Bound states of a network with ten attractive vertices and three leads

The wires are AB, AN, DE, EF, KM of length 1; AC, BL, GH, HI, HK, IJ of length 2; BD, DG, IL, MN of length 3. Half-infinite leads start at A, I and M. A continuous ψ has the energy ∫ψ′² + Σαψ(vertex)², with α = −1 at A, B, D, E, G, H, K, L, M and N; α = 0 at C, F, I and J. Count the levels λ = −κ² below the continuum, and bound them.

Bounds on λ and κ are rounded outwards (lower ones down, upper ones up), and for the supersolution κ coth κℓ is rounded down and κ/sinh κℓ up. Percentages and factors come from the printed bounds, and are rounded up.

For given vertex values, named after the vertices, the least energy is approached with ψ linear on the wires and nearly constant on the leads:

3A²/2 + 5B²/6 + C²/2 + 2D²/3 + E² + F² − G²/6 + H²/2 + 4I²/3 + J²/2 + K²/2 − L²/6 + M²/3 + N²/3 − 2AB − AC − 2AN − 2BD/3 − BL − 2DE − 2DG/3 − 2EF − GH − HI − HK − IJ − 2IL/3 − 2KM − 2MN/3
= (1/2)(C − A)² + (F − E)² + (1/2)(J − I)² + (A − B − N)² − (1/6)(G + 2D + 3H)² + (5/6)(I − 3H/5 − 2L/5)² + (1/2)(K − H − 2M)² − (3/10)(L + 5B/3 + 2H/3)² − (5/3)(M + 3H/5 + N/5)² − (3/5)(N + 5B/3 − H/3)² + (7/3)(B − D/7)² + 2(H + D/2)² + (11/14)(D − 14E/11)² − (14/11)E².

With five negative squares, there are exactly five negative levels.

Cutting every wire at its midpoint lowers all levels, and forcing ψ = 0 at a vertex's neighbours raises the lowest. Either way, each attractive vertex is left at the centre of a star, whose κ solves one equation.

vertex | cut star | pinned star
A | κ[1 + 2 tanh(κ/2) + tanh(κ)] = 1, κ ≤ 0.509 | unbound: Σ1/ℓ = 5/2 ≥ 1
B | κ[tanh(κ/2) + tanh(κ) + tanh(3κ/2)] = 1, κ ≤ 0.627 | unbound: Σ1/ℓ = 11/6 ≥ 1
D | κ[tanh(κ/2) + 2 tanh(3κ/2)] = 1, κ ≤ 0.589 | unbound: Σ1/ℓ = 5/3 ≥ 1
E | κ[2 tanh(κ/2)] = 1, κ ≤ 1.044 | unbound: Σ1/ℓ = 2 ≥ 1
G, L | κ[tanh(κ) + tanh(3κ/2)] = 1, κ ≤ 0.714 | κ[coth(2κ) + coth(3κ)] = 1, κ ≥ 0.323
H | κ[3 tanh(κ)] = 1, κ ≤ 0.612 | unbound: Σ1/ℓ = 3/2 ≥ 1
K | κ[tanh(κ/2) + tanh(κ)] = 1, κ ≤ 0.888 | unbound: Σ1/ℓ = 3/2 ≥ 1
M | κ[1 + tanh(κ/2) + tanh(3κ/2)] = 1, κ ≤ 0.524 | unbound: Σ1/ℓ = 4/3 ≥ 1
N | κ[tanh(κ/2) + tanh(3κ/2)] = 1, κ ≤ 0.816 | unbound: Σ1/ℓ = 4/3 ≥ 1

So −1.09 ≤ λ₁ ≤ −0.104.

For given vertex values, the least energy plus κ²∫ψ² is a quadratic form. Its matrix Q has the diagonal α + κ×(leads) + Σκ coth κℓ and the off-diagonals −κ/sinh κℓ. At κ = 0.71, (κ coth κℓ, κ/sinh κℓ) is (1.162, 0.921) for ℓ = 1; (0.798, 0.365) for ℓ = 2; (0.730, 0.172) for ℓ = 3. Rounded down and applied to (6, 8, 3, 31, 50, 40, 16, 8, 2, 1, 10, 7, 7, 8), Q gives

A: 2.832×6 − 0.921×(8 + 8) − 0.365×3 = 1.161
B: 1.690×8 − 0.921×6 − 0.172×31 − 0.365×7 = 0.107
C: 0.798×3 − 0.365×6 = 0.204
D: 1.622×31 − 0.172×(8 + 16) − 0.921×50 = 0.104
E: 1.324×50 − 0.921×(31 + 40) = 0.809
F: 1.162×40 − 0.921×50 = 0.43
G: 0.528×16 − 0.172×31 − 0.365×8 = 0.196
H: 1.394×8 − 0.365×(16 + 2 + 10) = 0.932
I: 3.036×2 − 0.365×(8 + 1) − 0.172×7 = 1.583
J: 0.798×1 − 0.365×2 = 0.068
K: 0.960×10 − 0.365×8 − 0.921×7 = 0.233
L: 0.528×7 − 0.365×8 − 0.172×2 = 0.432
M: 1.602×7 − 0.921×10 − 0.172×8 = 0.628
N: 0.892×8 − 0.921×6 − 0.172×7 = 0.406

Such a positive vector with no negative row (a supersolution) makes Q positive semidefinite, so λ₁ ≥ −0.5041. In general Q has one negative pivot for each level below −κ². Take the pivots from A to N.

At κ = 0.699 they are 2.80, 1.36, 0.731, 1.58, 0.775, 0.059, 0.226, 0.770, 2.82, 0.742, 0.760, 0.312, 0.429, 0.139, and at 0.698 the negative one is N's −0.058, so −0.4887 ≤ λ₁ ≤ −0.4872.
At κ = 0.627 they are 2.62, 1.19, 0.664, 1.41, 0.632, −0.263, 0.483, 0.900, 2.59, 0.680, 0.685, 0.257, 0.130, 0.0024, and at 0.626 the negative ones are F's −0.27 and N's −0.018, so −0.3932 ≤ λ₂ ≤ −0.3918.
At κ = 0.563 they are 2.47, 1.04, 0.604, 1.26, 0.494, −0.721, 0.343, 0.600, 2.28, 0.622, 0.483, 0.117, −0.599, 0.0059, and at 0.562 the negative ones are F's −0.73, M's −0.62 and N's −0.0051, so −0.3170 ≤ λ₃ ≤ −0.3158.
At κ = 0.453 they are 2.22, 0.793, 0.498, 1.02, 0.215, −3.27, 0.171, −0.231, 3.06, 0.567, 1.28, −0.141, 0.309, 0.011, and at 0.452 the negative ones are F's −3.3, H's −0.24, L's −0.14 and N's −0.011, so −0.20521 ≤ λ₄ ≤ −0.20430.
At κ = 0.347 they are 2.00, 0.584, 0.384, 0.767, −0.173, 6.58, 0.038, −4.86, 1.99, 0.471, 0.660, −0.465, −0.622, 0.00071, and at 0.346 the negative ones are E's −0.18, H's −5.0, L's −0.47, M's −0.63 and N's −0.0046, so −0.12041 ≤ λ₅ ≤ −0.11971.

Against those upper bounds, κ² of the deepest cut stars overstates the binding energies by at most a factor of 2.3, a factor of 2.1, a factor of 2.2, a factor of 2.5 and a factor of 4.3, and the supersolution, with κ set just above the numerical ground state's, overstates the first by at most 3.5%.

With R the inverse of the zero-energy form's matrix, changing one α by −1/Rᵥᵥ makes that form singular, and a level passes through zero.

vertex | α | Rᵥᵥ | the count becomes
A | −1 | −53/126 | 4 for α ≥ 73/53 ≈ 1.38
B | −1 | 3/7 | 6 for α < −10/3
C | 0 | 199/126 | 6 for α < −126/199 ≈ −0.633
D | −1 | 0 | 5 for every α
E | −1 | −11/14 | 4 for α ≥ 3/11 ≈ 0.273
F | 0 | 3/14 | 6 for α < −14/3
G | −1 | −3/2 | 4 for α ≥ −1/3
H | −1 | 1/2 | 6 for α < −3
I | 0 | 115/126 | 6 for α < −126/115 ≈ −1.10
J | 0 | 367/126 | 6 for α < −126/367 ≈ −0.343
K | −1 | −53/126 | 4 for α ≥ 73/53 ≈ 1.38
L | −1 | −121/63 | 4 for α ≥ −58/121 ≈ −0.479
M | −1 | −25/63 | 4 for α ≥ 38/25 ≈ 1.52
N | −1 | −53/126 | 4 for α ≥ 73/53 ≈ 1.38